Rydberg blockade on an 18-site patch of the maple-leaf lattice, at detuning Δ = 6

18 atoms sit on a triangular grid of spacing 1 (dots are empty):
   .   .   .   .   1
 .   .   .   .   2   3
   4   5   6   7   8
 9  10  11   .  12   .
   .   .  13  14   .
 .   .   .  15  16   .
   .   .   .  17  18
A radius of 1.9 blockades 48 pairs. No such pair may be doubly excited. In units of half the Rabi frequency, H = −Σ σˣᵢ − Δk on the allowed configurations, where k counts excited atoms and Δ = 6. Bound the lowest energy E₀.

Bounds, including those on Hψ/ψ, ⟨k⟩ and the cliques' levels, are rounded outwards (lower ones down, upper ones up) unless marked ≈. Widths come from the printed bounds.

Keeping the blockade only inside the cliques {1,2,3,8}, {4,5,9,10}, {6,7,12}, {11,13,14}, {15,16,17,18} enlarges the space, which can only lower the energy. Each clique is then a superatom whose drive grows as √size, with lowest level −(6 + √(36 + 4×4))/2 > −6.606 and −(6 + √(36 + 4×3))/2 > −6.465, so E₀ ≥ −3×6.606 − 2×6.465 = −32.748.

Off-diagonal elements are ≤ 0, so E₀ ≥ min Hψ/ψ for any ψ > 0 (Barta). The N(k) configurations with k excitations leave at most F(k) atoms free to be excited. Take ψ = 1.8ᵏ. Then Hψ/ψ (last column) is lowest for an excited set that leaves the most free:
k | N | such a set | its free atoms | F | −k/1.8 − 6k − 1.8F ≥
0 | 1 | {} | {1…18} | 18 | −32.4
1 | 18 | {1} | {4,5,6,7,9…18} | 14 | −31.76
2 | 105 | {1,9} | {6,7,11…18} | 10 | −31.12
3 | 232 | {1,9,18} | {6,7,11,12,13,14} | 6 | −30.47
4 | 153 | {1,7,13,17} | {4,5,9} | 3 | −31.63
5 | 18 | {1,4,6,14,18} | {} | 0 | −32.78
So this ψ gives E₀ ≥ −32.78. From above, ψ = 9.6ᵏ weights the rows by N×92.16ᵏ, mostly k = 4 (8.4%) and k = 5 (91.4%). The unrounded weights give ⟨k⟩ ≥ 4.9128, so E₀ ≤ −(6 + 2/9.6)⟨k⟩ ≤ −30.50.

Now let ψ be any function of k. Barta gives E₀ ≥ −32.33 if every ratio r(k) = ψ(k+1)/ψ(k) has F(k)r(k) ≤ 32.33 − 6k − k/r(k−1). Rounding each down:
  r(0) = 32.33/18 → 1.796
  r(1) = (32.33 − 6 − 1/1.796)/14 → 1.84
  r(2) = (32.33 − 12 − 2/1.84)/10 → 1.924
  r(3) = (32.33 − 18 − 3/1.924)/6 → 2.128
  r(4) = (32.33 − 24 − 4/2.128)/3 → 2.15
and finally 32.33 − 30 − 5/2.15 ≈ 0.0044 ≥ 0. This is a tridiagonal eigenproblem with squared off-diagonals (k+1)F(k) = 18, 28, 30, 24, 15. Rayleigh's upper bound replaces F(k) by its mean (k+1)N(k+1)/N(k), giving 18, 2²×105/18 ≈ 23.3, 3²×232/105 ≈ 19.9, 4²×153/232 ≈ 10.6, 5²×18/153 ≈ 2.94.

Or each excited atom brings its own factor:
atoms | neighbours | factor | true occupation ≈
1, 9, 18 | 1: {2,3,8} | 2.11 | 0.59
3, 4, 17 | 3: {1,2,7,8} | 2.1 | 0.26
5, 8, 15 | 5: {4,6,9,10,11} | 2.1 | 0.10
2, 10, 16 | 2: {1,3,6,7,8,12} | 0.27 | <0.0001
6, 12, 13 | 6: {2,5,7,10,11,12,13} | 2.1 | 0.32
7, 11, 14 | 7: {2,3,6,8,11,12,14} | 2.11 | 0.32
Of the 527 configurations, none is worse than the first of these three:
  {3,9,11,12,15} excited, none free: −30 − 3/2.1 − 2/2.11 ≥ −32.377
  {3,9,11,12,17} excited, none free: −30 − 3/2.1 − 2/2.11 ≥ −32.377
  {1,9,11,12,15} excited, none free: −30 − 3/2.11 − 2/2.1 ≥ −32.375
So E₀ ≥ −32.377, against −32.78 with one factor.

Barta's and Rayleigh's bounds, each optimized separately, with parameters counted after symmetry and widths relative to the 1.2752 that driving provably gains below −30:
  ψ(k), from the two tridiagonal eigenvalues (5 parameters): [−32.3267, −30.5252], 141%
  a factor per excited atom (6 parameters): [−32.3759, −31.0823], 101%
  × a function of k (10 parameters): [−32.2154, −31.0836], 89%
  × a factor per free atom (15 parameters, 0.1 s): [−31.3217, −31.2130], 8.5%
  × pair factors at distance 2 in the blockade graph (29 parameters, 0.2 s): [−31.3077, −31.2622], 3.6%
  eigenvector (all 527 configurations): [−31.2753, −31.2752]

With 29 parameters, the ψ found by minimizing ⟨H⟩ has min Hψ/ψ ≈ −300.17, while Barta's best ψ has ⟨H⟩ ≈ −31.16.

Eigenvectors also give E₀ ≥ −30.0761 at Δ = 5.75 and −32.4781 at 6.25. By concavity in Δ, the ground state's ⟨k⟩ lies between 4(31.2752 − 30.0761) = 4.7964 and 4(32.4781 − 31.2752) = 4.8116. So a measurement finds one of the 18 maximum independent sets with probability ≥ ⟨k⟩ − 4 ≥ 0.7964 (numerically 0.82).